A four-state model of the dipole moment μ_z of chlorine dioxide, bounded by hand

Chlorine dioxide, ClO₂, lies in the yz plane, with z pointing from Cl along the bisector of its two equal bonds. It has Cl–O = 1.52 Å and ∠OClO = 118°. Take the Coulomb Hamiltonian Ĥ of 15 electrons (18 more are frozen) in 10 orbitals: 6a₁² 7a₁² 2b₁² 4b₂² 5b₂² 8a₁² 1a₂² 3b₁¹ of Hartree–Fock (ROHF) in cc-pVDZ, and the 2 virtual combinations closest to the STO-3G space. A is the dipole moment μ_z, Σqz over all charges q, about the centre of nuclear charge (in D).

Keep only the ROHF determinant Φ and the normalized parts 5b₂ 1a₂ → 3b₁ 9a₁ of ĤΦ, 2b₁ → 3b₁ of AΦ and 8a₁ 1a₂ → 3b₁ 6b₂ of ĤΦ. In that order, rounding defines a finite model. With rows separated by semicolons, the energy above Φ's, in 0.01 Eh, is
H = [0, 12, 0, 12; 12, 66, 9, 16; 0, 9, 32, 9; 12, 16, 9, 76],
and A = −2.56 + 0.1B, with
B = [0, 0, 19, 0; 0, 19, 0, 0; 19, 0, −6, 0; 0, 0, 0, 30].
Enclose ⟨B⟩ in the lowest eigenvector ψ of H, whose eigenvalue is E₀. Bounds are rounded outwards.

The bounds on s² and 2sΔ, and the second proof's energy U, are rounded up before they are used. Widths and the percentage come from the printed numbers.

Without its first row and column, H has Gershgorin discs that start at 66 − 9 − 16 = 41, 32 − 9 − 9 = 14 and 76 − 16 − 9 = 51. By interlacing, its second eigenvalue is at least β = 14. The discs of B give −25 ≤ B ≤ 30. A trial vector with mean energy U and variance σ² is within an angle of ψ whose sine s obeys s² ≤ σ²/(σ² + (β − U)²). If B has mean b and variance Δ² in it, splitting ψ along and across it gives b − 2sΔ − s²(b + 25) ≤ ⟨B⟩ ≤ b + 2sΔ + s²(30 − b).

Φ itself has U = b = 0, σ² = 12² + 12² = 288 and Δ² = 19² = 361. So s² ≤ 288/(288 + 14²) ≈ 0.596, 2sΔ ≤ 29.4, and ⟨B⟩ lies in [−45, 48].

First-order perturbation theory gives (1, −12/66, 0/32, −12/76), and 20 times that rounds to v = (20, −4, 0, −3). Then v·v = 425, Hv = (−84, −72, −63, −52) and Bv = (0, −76, 380, −90), so U = −1236/425 ≈ −2.9082, σ² = 18913/425 − U² ≈ 36.043, b = 574/425 ≈ 1.351 and Δ² = 158276/425 − b² ≈ 370.6. So s² ≤ 36.043/(36.043 + 16.908²) ≈ 0.112, 2sΔ ≤ 12.9, and ⟨B⟩ lies in [−15, 18].

Correcting each entry but the first by its residual over H_ii − U gives (20, −4 + 83.6/68.9, 63/34.9, −3 + 60.7/78.9), and 5 times that rounds to v = (100, −14, 9, −11). Then v·v = 10398, Hv = (−300, 181, 63, 221) and Bv = (171, −266, 1846, −330), so U = −34398/10398 ≈ −3.30814, σ² = 175571/10398 − U² ≈ 5.9413, b = 41068/10398 ≈ 3.950 and Δ² = 3616613/10398 − b² ≈ 332.2. So s² ≤ 5.9413/(5.9413 + 17.308²) ≈ 0.0195, 2sΔ ≤ 5.10, and ⟨B⟩ lies in [−2, 10].

A second proof needs no gap. If H + λB − L is positive, its mean in ψ gives λ⟨B⟩ ≥ L − E₀ ≥ L − U, with U = −3.308 from the last v. Each L is just under the lowest eigenvalue of H + λB, found numerically, at the best of 12 round λ of each sign. For λ = 0.1 and L = −3.135 that matrix is [3.135, 12, 1.9, 12; 12, 71.035, 9, 16; 1.9, 9, 34.535, 9; 12, 16, 9, 82.135]. Eliminating from the last row up, exactly but shown rounded, leaves [1.3818, 9.6624, 0.5851; 9.6624, 67.9182, 7.2468; 0.5851, 7.2468, 33.5488], then [1.3716, 9.536; 9.536, 66.3528], and finally 1.3716 − 9.536²/66.3528 ≈ 0.001. All pivots are positive, so ⟨B⟩ ≥ (−3.135 + 3.308)/0.1 = 1.73.

For λ = −0.1 and L = −3.821 that matrix is [3.821, 12, −1.9, 12; 12, 67.921, 9, 16; −1.9, 9, 36.421, 9; 12, 16, 9, 76.821]. Eliminating from the last row up, exactly but shown rounded, leaves [1.9465, 9.5007, −3.3059; 9.5007, 64.5886, 7.1255; −3.3059, 7.1255, 35.3666], then [1.6375, 10.1667; 10.1667, 63.153], and finally 1.6375 − 10.1667²/63.153 ≈ 0.0008. All pivots are positive, so ⟨B⟩ ≤ (−3.821 + 3.308)/(−0.1) = 5.13.

The second proof's interval is 3.5 times narrower than the first proof's best. Together they put ⟨B⟩ in [1.73, 5.13], and this model's ⟨A⟩ in [−2.387, −2.047] D. Diagonalization (uncertified) gives E₀ = −3.374, a second eigenvalue of 29.6 against β = 14, and ⟨B⟩ = 3.470, of whose size the width is 98%. With all ²B₁ states of these orbitals, ⟨A⟩ would be −2.34; the bounds cover neither the truncation nor the rounding.